BC¹⁰⁺ at a bond length of 0.6, lowest π state: bounding the mean inverse distance from the nucleus of charge 5 from both sides by a moment bootstrap

An electron moves around two fixed nuclei on the z axis: A, of charge 6, at z = −0.3, and B, of charge 5, at z = 0.3. Its distances are a from A and b from B. E is the lowest level with angular momentum 1 about the z axis. In atomic units, without the constant Coulomb energy between A and B,
  H = −∇²/2 + V, with V = −6/a − 5/b.
Take it as known from a trial state that E ≤ −11.37982. The trial state's other means are not bounds, however. The task is to bound the mean inverse distance from the nucleus of charge 5 in the exact state, without a basis set.

The configurations are |a − b| ≤ 0.6 ≤ a + b. Let c = (a² + b² − 0.36)/(2ab), the cosine of the angle between the directions to A and B. The lowest state is unique and has no nodes beyond those that its symmetry forces, so it is χ times a function of a and b, where χ = x + iy. As ∇²χ = 0, ∇²(χf) = χΔf, where Δf = ∇²f + 2∇χ·∇f/χ. Then
  |∇a|² = 1, |∇b|² = 1, ∇a·∇b = c, Δa = 4/a, Δb = 4/b.
The quantity to bound is the mean of O = 1/b. In the trial state, which comes from a large variational calculation, this mean is about 1.663 (computed).

Let ψ be the lowest state, ⟨X⟩ the mean of X with weight |ψ|², and g = ∇ ln(ψ/χ). For any function f, ⟨f(H − E)⟩ = 0, which after integrating by parts reads
  ⟨f|g|²/2 + f(V − E) − Δf/4⟩ = 0.
For any vector field Y, integrating by parts gives
  ⟨Y·g + div Y/2⟩ = 0,
where div includes the weight |χ|², so that div(h∇v) = ∇h·∇v + hΔv. Here Y and ∇f must stay bounded near the charges, have no jumps, and grow at most like a power, so that no boundary term is left. The bootstrap keeps a few of these identities, forgets that they come from a wave function, and allows any probability distribution of the configuration and of g that satisfies them. The bound is the most extreme mean of any allowed distribution. An identity that this distribution already satisfies can't improve it alone. One that it violates may not either, if other distributions tie with it. To prove a bound, add the identities with multipliers, so that f and Y become sums. Completing the square in g gives
  ⟨f(V − E) − Δf/4 + div Y/2 − |Y|²/(2f)⟩ ≤ 0, provided that f ≥ 0.
As f ≥ 0, this stays true with E raised to −11.37982. Call the function in these brackets U. Then if O + U ≥ C everywhere, ⟨O⟩ ≥ C, and if O − U ≤ C everywhere, ⟨O⟩ ≤ C. “Proved” means that this was verified rigorously for all configurations by Bernstein subdivision. Proved bounds are rounded outwards. Limits are for ε → 0⁺, and a vanishing probability can still add to a mean that is large there. The distributions are rounded, so they meet even the kept identities only to within about 3% of their terms.

Each round scans a list of 26 simple identities (27 for the upper bound) for single additions, taking each f with its matching Y. It also looks for groups, by adding all the identities up to some degree and, if they gain, dropping the least useful in turn. It sets aside additions that gain too little, are numerically doubtful, or would bring more than 6 new identities or 14 in all. Of the rest it keeps the one with the largest estimate of ln(old gap/new gap)/(n + 1), even if another has a better bound. Here n is the number of identities added, and the gap is to the trial state's mean of O. Any other additions shown are picked afterwards, and only if their bounds are worse and don't nearly tie. The tests on the distributions also come afterwards, and play no part in the choice.

First the lower bound. Start with (1), (2) and (3):
  (1) f = 1: ⟨|g|²⟩/2 − 6⟨1/a⟩ − 5⟨1/b⟩ − E = 0.
  (2) Y = ∇a: ⟨∇a·g⟩ + 2⟨1/a⟩ = 0.
  (3) Y = ∇b: ⟨∇b·g⟩ + 2⟨1/b⟩ = 0.
With f = 0.2 and Y = 0.6∇a, ⟨O⟩ ≥ 1.37 is proved.
The allowed distribution with the smallest ⟨O⟩ is about this one (computed), which no wave function has:
  probability 0.958 at a = 1.6, b = 1 (on the axis, on the side of B), with g = −3∇a
  probability 0.042 at a = 0.5, b = 0.1 (between A and B, on the side of B), with g = −3∇a
  probability 0.82ε at a = ε, b = 0.6 + ε (at A), with g = −3∇a

Round 1. Some of the candidate identities, tested on this distribution with E = −11.37982:
  (4) f = b: ⟨b|g|²⟩/2 − ⟨1/b⟩ − 5 − 6⟨b/a⟩ − E⟨b⟩ = 0.
    Here the left side is 4.3 − 1.4 − 5.0 − 6.6 + 10.9 ≈ 2.2.
  (5) Y = b∇a: ⟨b∇a·g⟩ + 2⟨b/a⟩ + ⟨c⟩/2 = 0.
    Here the left side is −2.89 + 2.20 + 0.46 ≈ −0.23.
  (6) Y = b∇b: ⟨b∇b·g⟩ + 5/2 = 0.
    Here the left side is −2.86 + 2.50 ≈ −0.36.
  (7) Y = a∇a: ⟨a∇a·g⟩ + 5/2 = 0.
    Here the left side is −4.66 + 2.50 ≈ −2.16.
  (8) Y = a∇b: ⟨a∇b·g⟩ + 2⟨a/b⟩ + ⟨c⟩/2 = 0.
    Here the left side is −4.54 + 3.49 + 0.46 ≈ −0.59.
  (9) f = a²: ⟨a²|g|²⟩/2 − 5/2 − 5⟨a²/b⟩ − 6⟨a⟩ − E⟨a²⟩ = 0.
    Here the left side is 11.1 − 2.5 − 12.8 − 9.3 + 28.0 ≈ 14.5.
  (10) Y = a²∇a: ⟨a²∇a·g⟩ + 3⟨a⟩ = 0.
    Here the left side is −7.39 + 4.66 ≈ −2.73.
  (11) Y = a²∇b: ⟨a²∇b·g⟩ + 2⟨a²/b⟩ + ⟨ac⟩ = 0.
    Here the left side is −7.33 + 5.11 + 1.51 ≈ −0.71.
  (12) f = b²: ⟨b²|g|²⟩/2 − 5/2 − 6⟨b²/a⟩ − 5⟨b⟩ − E⟨b²⟩ = 0.
    Here the left side is 4.3 − 2.5 − 5.4 − 4.8 + 10.9 ≈ 2.5.
  (13) Y = b²∇a: ⟨b²∇a·g⟩ + 2⟨b²/a⟩ + ⟨bc⟩ = 0.
    Here the left side is −2.88 + 1.79 + 0.95 ≈ −0.14.
  (14) Y = b²∇b: ⟨b²∇b·g⟩ + 3⟨b⟩ = 0.
    Here the left side is −2.87 + 2.89 ≈ 0.02.
  (15) f = ab: ⟨ab|g|²⟩/2 − ⟨a/b⟩ − ⟨b/a⟩ − 5⟨a⟩ − 6⟨b⟩ − ⟨c⟩/2 − E⟨ab⟩ = 0.
    Here the left side is 6.9 − 1.7 − 1.1 − 7.8 − 5.8 − 0.5 + 17.5 ≈ 7.5.
  (16) Y = ab∇a: ⟨ab∇a·g⟩ + 5⟨b⟩/2 + ⟨ac⟩/2 = 0.
    Here the left side is −4.60 + 2.41 + 0.76 ≈ −1.43.
  (17) Y = ab∇b: ⟨ab∇b·g⟩ + 5⟨a⟩/2 + ⟨bc⟩/2 = 0.
    Here the left side is −4.59 + 3.88 + 0.48 ≈ −0.23.
Adding identities to those kept so far would give (computed):
  (4), (5) and (6): ⟨O⟩ ≥ 1.440
  (4), (5), (7) and (8): ⟨O⟩ ≥ 1.579
  (9), (10) and (11): ⟨O⟩ ≥ 1.389
  (12), (13) and (14): ⟨O⟩ ≥ 1.456
  (15), (16) and (17): ⟨O⟩ ≥ 1.415
Keep (4), (5), (7) and (8). Leaving one of them out would give, for example (computed):
  (4), (5) and (7) alone: ⟨O⟩ ≥ 1.547
  (4), (5) and (8) alone: ⟨O⟩ ≥ 1.396
With f = 0.437 + 0.388b and Y = (0.82 − 0.4a + 2b)∇a + (0.91 + 0.25a)∇b, ⟨O⟩ ≥ 1.576 is proved.
The allowed distribution with the smallest ⟨O⟩ is about this one (computed), which no wave function has:
  probability 0.46 at a = 0.42, b = 0.6 (on the side of A), with g = −2.77∇a − 1.52∇b
  probability 0.4 at a = 0.872, b = 0.578 (on the side of B), with g = −2.46∇a − 1.71∇b
  probability 0.14 at a = 0.59, b = 1.19 (on the axis, on the side of A), with g = −3.3∇a − 1.18∇b
  probability 0.046ε at a = 1/ε, b = 1/ε + 0.6 (far away, on the axis, on the side of A), with g = −4.12∇a − 0.64∇b

Round 2. Some of the candidate identities, tested on this distribution with E = −11.37982:
  (18) f = b³: ⟨b³|g|²⟩/2 − 9⟨b⟩/2 − 6⟨b³/a⟩ − 5⟨b²⟩ − E⟨b³⟩ = 0.
    Here the left side tends to +∞.
  (19) Y = b³∇b: ⟨b³∇b·g⟩ + 7⟨b²⟩/2 = 0.
    Here the left side tends to −∞.
  (20) f = a: ⟨a|g|²⟩/2 − ⟨1/a⟩ − 6 − 5⟨a/b⟩ − E⟨a⟩ = 0.
    Here the left side is 5.23 − 1.79 − 6.00 − 4.97 + 7.63 ≈ 0.10.
  (21) Y = b³∇a: ⟨b³∇a·g⟩ + 2⟨b³/a⟩ + 3⟨b²c⟩/2 = 0.
    Here the left side tends to −∞.
  (15) as above.
    Here the left side tends to +∞.
  (16) as above.
    Here the left side tends to −∞.
  (17) as above.
    Here the left side tends to −∞.
  (6) as above.
    Here the left side is −2.46 + 2.50 ≈ 0.04.
Adding identities to those kept so far would give (computed):
  (20): no gain (meaning under about 1% of what is left to gain)
  (18), (19) and (21): ⟨O⟩ ≥ 1.618
  (15), (16) and (17): ⟨O⟩ ≥ 1.585
  (6): ⟨O⟩ ≥ 1.581
Keep (18), (19) and (21). Leaving one of them out would give, for example (computed):
  (18) and (19) alone: ⟨O⟩ ≥ 1.596
  (18) and (21) alone: ⟨O⟩ ≥ 1.616
With f = 0.6764 + 0.32b + 0.11b³ and Y = (1.347 − 0.58a + 2.1b + 0.4b³)∇a + (1.22 + 0.4a + 0.1b³)∇b, ⟨O⟩ ≥ 1.615 is proved.
The allowed distribution with the smallest ⟨O⟩ is about this one (computed), which no wave function has:
  probability 0.35 at a = 0.36, b = 0.6 (on the side of A), with g = −2.78∇a − 1.55∇b
  probability 0.29 at a = 0.7, b = 0.42 (on the side of B), with g = −2.26∇a − 1.84∇b
  probability 0.28 at a = 0.696, b = 1.063 (on the side of A), with g = −3.18∇a − 1.41∇b
  probability 0.08 at a = 1.62, b = 1.02 (on the axis, on the side of B), with g = −2.66∇a − 1.76∇b

Round 3. Some of the candidate identities, tested on this distribution with E = −11.37982:
  (22) Y = a³∇b: ⟨a³∇b·g⟩ + 2⟨a³/b⟩ + 3⟨a²c⟩/2 = 0.
    Here the left side is −2.23 + 1.37 + 0.62 ≈ −0.24.
  (20) as above.
    Here the left side is 5.29 − 1.84 − 6.00 − 5.02 + 7.44 ≈ −0.13.
  (6) as above.
    Here the left side is −2.45 + 2.50 ≈ 0.05.
  (10) as above.
    Here the left side is −2.13 + 1.96 ≈ −0.17.
Adding identities to those kept so far would give (computed):
  (22): ⟨O⟩ ≥ 1.620
  (20): ⟨O⟩ ≥ 1.620
  (6): ⟨O⟩ ≥ 1.625
  (10): ⟨O⟩ ≥ 1.630
Keep (10). With f = 0.8817 + 0.376b + 0.101b³ and Y = (2.09 − 0.72a + 2.1b − 0.2a² + 0.4b³)∇a + (1.3 + 1.1a + 0.08b³)∇b, ⟨O⟩ ≥ 1.629 is proved.
One more round was tried, but did not end in a better proved bound.

Now the upper bound. Start with (1), (2) and (3).
With f = 0.2 and Y = 0.6∇a + ∇b, ⟨O⟩ ≤ 4.2 is proved.
The allowed distribution with the largest ⟨O⟩ is about this one (computed), which no wave function has:
  probability 1 at a = 1, b = 1.6 (on the axis, on the side of A), with g = −3∇a − 5∇b
  probability 3.5ε at a = 0.6 + ε, b = ε (at B), with g = −3∇a − 5∇b
  probability 3.1ε at a = ε, b = 0.6 + ε (at A), with g = −3∇a − 5∇b

Round 1. Some of the candidate identities, tested on this distribution with E = −11.37982:
  (4) as above.
    Here the left side is 51.2 − 4.1 − 5.0 − 20.8 + 18.2 ≈ 39.5.
  (5) as above.
    Here the left side is −12.8 + 6.9 + 0.5 ≈ −5.4.
  (6) as above.
    Here the left side is −12.8 + 2.5 ≈ −10.3.
  (20) as above.
    Here the left side is 32.0 − 4.1 − 6.0 − 13.6 + 11.4 ≈ 19.7.
  (7) as above.
    Here the left side is −8.00 + 2.50 ≈ −5.50.
  (8) as above.
    Here the left side is −8.00 + 5.45 + 0.50 ≈ −2.05.
Adding identities to those kept so far would give (computed):
  (4), (5) and (6): ⟨O⟩ ≤ 2.65
  (7), (8) and (20): ⟨O⟩ ≤ 2.76
  (6), (8) and (20): ⟨O⟩ ≤ 2.06
Keep (6), (8) and (20). Leaving one of them out would give, for example (computed):
  (6) and (20) alone: ⟨O⟩ ≤ 3.92
  (8) and (20) alone: ⟨O⟩ ≤ 2.85
With f = 0.15 + 0.35a and Y = 0.85∇a + (0.2 + 2a − 0.36b)∇b, ⟨O⟩ ≤ 2.07 is proved.
The allowed distribution with the largest ⟨O⟩ is about this one (computed), which no wave function has:
  probability 0.77 at a = 0.39, b = 0.61 (on the side of A), with g = −2.97∇a − 2.65∇b
  probability 0.23 at a = 1.2, b = 0.6 (on the axis, on the side of B), with g = −1.49∇a − 4.18∇b
  probability 0.42ε at a = 0.6 + ε, b = ε (at B), with g = −2.36∇a − 3.89∇b

Round 2. Some of the candidate identities, tested on this distribution with E = −11.37982:
  (5) as above.
    Here the left side is −2.61 + 2.64 + 0.25 ≈ 0.28.
  (4) as above.
    Here the left side is 7.21 − 2.07 − 5.00 − 7.92 + 6.92 ≈ −0.86.
  (7) as above.
    Here the left side is −2.73 + 2.50 ≈ −0.23.
  (9) as above.
    Here the left side is 6.57 − 2.50 − 4.48 − 3.46 + 5.10 ≈ 1.23.
  (10) as above.
    Here the left side is −2.33 + 1.73 ≈ −0.60.
  (11) as above.
    Here the left side is −2.31 + 1.79 + 0.38 ≈ −0.14.
Adding identities to those kept so far would give (computed):
  (5): ⟨O⟩ ≤ 1.97
  (4) and (5): ⟨O⟩ ≤ 1.96
  (4) and (7): ⟨O⟩ ≤ 1.92
  (9), (10) and (11): ⟨O⟩ ≤ 1.95
Keep (4) and (7). Leaving one of them out would give, for example (computed):
  (4) alone: ⟨O⟩ ≤ 1.96
  (7) alone: ⟨O⟩ ≤ 1.96
With f = 0.456 + 0.15a − 0.15b and Y = (1.42 − 0.6a)∇a + (0.9 + 1.5a − 0.9b)∇b, ⟨O⟩ ≤ 1.93 is proved.

Round 3. Adding identities to those kept so far would give (computed):
  (12), (13) and (14): ⟨O⟩ ≤ 1.735
  (5): ⟨O⟩ ≤ 1.916
  (9), (10) and (11): ⟨O⟩ ≤ 1.780
Keep (12), (13) and (14). Leaving one of them out would give, for example (computed):
  (12) and (13) alone: ⟨O⟩ ≤ 1.805
  (12) and (14) alone: ⟨O⟩ ≤ 1.741
With f = 0.935 − 0.074a − 0.94b + 0.3b² and Y = (1.575 − 0.8a − 0.4b²)∇a + (2.05 + 0.5a − 3.06b + 1.2b²)∇b, ⟨O⟩ ≤ 1.739 is proved.
The allowed distribution with the largest ⟨O⟩ is about this one (computed), which no wave function has:
  probability 0.436 at a = 0.391, b = 0.583 (on the side of A), with g = −2.45∇a − 1.89∇b
  probability 0.36 at a = 0.98, b = 0.92 (on the side of B), with g = −1.8∇a − 2.94∇b
  probability 0.16 at a = 0.77, b = 0.29 (on the side of B), with g = −1.47∇a − 2.61∇b
  probability 0.044 at a = 0.6, b = 1.2 (on the axis, on the side of A), with g = −2.67∇a − 2.09∇b

Round 4. Some of the candidate identities, tested on this distribution with E = −11.37982:
  (5) as above.
    Here the left side is −2.55 + 2.27 + 0.29 ≈ 0.01.
  (15) as above.
    Here the left side is 4.53 − 1.12 − 1.14 − 3.36 − 4.11 − 0.29 + 5.59 ≈ 0.10.
  (16) as above.
    Here the left side is −1.92 + 1.71 + 0.22 ≈ 0.01.
  (17) as above.
    Here the left side is −1.96 + 1.68 + 0.21 ≈ −0.07.
Adding identities to those kept so far would give (computed):
  (5): ⟨O⟩ ≤ 1.726
  (16): ⟨O⟩ ≤ 1.733
  (15), (16) and (17): ⟨O⟩ ≤ 1.714
Keep (15), (16) and (17). Leaving one of them out would give, for example (computed):
  (15) and (16) alone: ⟨O⟩ ≤ 1.723
  (15) and (17) alone: ⟨O⟩ ≤ 1.721
With f = 1.0478 + 0.054a − 0.9b − 0.002ab + 0.2b² and Y = (2.037 − a + 0.6ab − 0.6b²)∇a + (2.06 + 1.3a − 2.83b − 0.7ab + b²)∇b, ⟨O⟩ ≤ 1.715 is proved.

Together, 1.629 ≤ ⟨O⟩ ≤ 1.715.